Rydberg blockade on a 9×2 array, at detuning Δ = 3

18 atoms sit on a square grid of spacing 1:
  1  2
  3  4
  5  6
  7  8
  9 10
 11 12
 13 14
 15 16
 17 18
A radius of 1.2 blockades 25 pairs. No such pair may be doubly excited. In units of half the Rabi frequency, H = −Σ σˣᵢ − Δk on the allowed configurations, where k counts excited atoms and Δ = 3. Bound the lowest energy E₀.

Bounds, including those on Hψ/ψ, ⟨k⟩ and the cliques' levels, are rounded outwards (lower ones down, upper ones up) unless marked ≈. Widths come from the printed bounds.

Keeping the blockade only inside the cliques {1,3}, {2,4}, {5,7}, {6,8}, {9,11}, {10,12}, {13,15}, {14,16}, {17,18} enlarges the space, which can only lower the energy. Each clique is then a superatom whose drive grows as √size, with lowest level −(3 + √(9 + 4×2))/2 > −3.562, so E₀ ≥ −9×3.562 = −32.058.

Off-diagonal elements are ≤ 0, so E₀ ≥ min Hψ/ψ for any ψ > 0 (Barta). The N(k) configurations with k excitations leave at most F(k) atoms free to be excited. Take ψ = 1.78ᵏ. Then Hψ/ψ (last column) is lowest for an excited set that leaves the most free:
k | N | such a set | its free atoms | F | −k/1.78 − 3k − 1.78F ≥
0 | 1 | {} | {1…18} | 18 | −32.04
1 | 18 | {1} | {4…18} | 15 | −30.27
2 | 128 | {1,4} | {5,7…18} | 13 | −30.27
3 | 462 | {1,4,5} | {8…18} | 11 | −30.27
4 | 912 | {1,4,5,8} | {9,11…18} | 9 | −30.27
5 | 1002 | {1,4,5,8,9} | {12…18} | 7 | −30.27
6 | 608 | {1,4,5,8,9,12} | {13,15,16,17,18} | 5 | −30.28
7 | 198 | {1,4,5,8,9,12,13} | {16,17,18} | 3 | −30.28
8 | 32 | {1,4,5,8,9,12,13,16} | {17} | 1 | −30.28
9 | 2 | {1,4,5,8,9,12,13,16,17} | {} | 0 | −32.06
So this ψ gives E₀ ≥ −32.06. From above, ψ = 5ᵏ weights the rows by N×25ᵏ, mostly k = 6 (1.07%), k = 7 (8.71%), k = 8 (35.18%) and k = 9 (54.97%). The unrounded weights give ⟨k⟩ ≥ 8.439, so E₀ ≤ −(3 + 2/5)⟨k⟩ ≤ −28.69.

Now let ψ be any function of k. Barta gives E₀ ≥ −30.61 if every ratio r(k) = ψ(k+1)/ψ(k) has F(k)r(k) ≤ 30.61 − 3k − k/r(k−1). Rounding each down:
  r(0) = 30.61/18 → 1.7
  r(1) = (30.61 − 3 − 1/1.7)/15 → 1.801
  r(2) = (30.61 − 6 − 2/1.801)/13 → 1.807
  r(3) = (30.61 − 9 − 3/1.807)/11 → 1.813
  r(4) = (30.61 − 12 − 4/1.813)/9 → 1.822
  r(5) = (30.61 − 15 − 5/1.822)/7 → 1.837
  r(6) = (30.61 − 18 − 6/1.837)/5 → 1.868
  r(7) = (30.61 − 21 − 7/1.868)/3 → 1.954
  r(8) = (30.61 − 24 − 8/1.954)/1 → 2.515
and finally 30.61 − 27 − 9/2.515 ≈ 0.031 ≥ 0. This is a tridiagonal eigenproblem with squared off-diagonals (k+1)F(k) = 18, 30, 39, 44, 45, 42, 35, 24, 9. Rayleigh's upper bound replaces F(k) by its mean (k+1)N(k+1)/N(k), giving 18, 2²×128/18 ≈ 28.4, 3²×462/128 ≈ 32.5, 4²×912/462 ≈ 31.6, 5²×1002/912 ≈ 27.5, 6²×608/1002 ≈ 21.8, 7²×198/608 ≈ 16.0, 8²×32/198 ≈ 10.3, 9²×2/32 ≈ 5.06.

Barta's and Rayleigh's bounds, each optimized separately, with parameters counted after symmetry and widths relative to the 2.7297 that driving provably gains below −27:
  ψ(k), from the two tridiagonal eigenvalues (9 parameters): [−30.6010, −28.7101], 69%
  a factor per excited atom (5 parameters): [−32.0540, −28.7957], 119%
  × a function of k (13 parameters): [−30.4211, −28.8067], 59%
  × a factor per free atom (18 parameters, 0.2 s): [−29.8003, −29.4986], 11%
  × pair factors at distance 2 in the blockade graph (25 parameters, 0.1 s): [−29.7746, −29.5785], 7.2%
  eigenvector (all 3363 configurations): [−29.7298, −29.7297]

With 25 parameters, the ψ found by minimizing ⟨H⟩ has min Hψ/ψ ≈ −149.64, while Barta's best ψ has ⟨H⟩ ≈ −28.91.

Eigenvectors also give E₀ ≥ −27.6835 at Δ = 2.75 and −31.8009 at 3.25. By concavity in Δ, the ground state's ⟨k⟩ lies between 4(29.7297 − 27.6835) = 8.1848 and 4(31.8009 − 29.7297) = 8.2848. So a measurement finds one of the 2 maximum independent sets with probability ≥ ⟨k⟩ − 8 ≥ 0.1848 (numerically 0.45).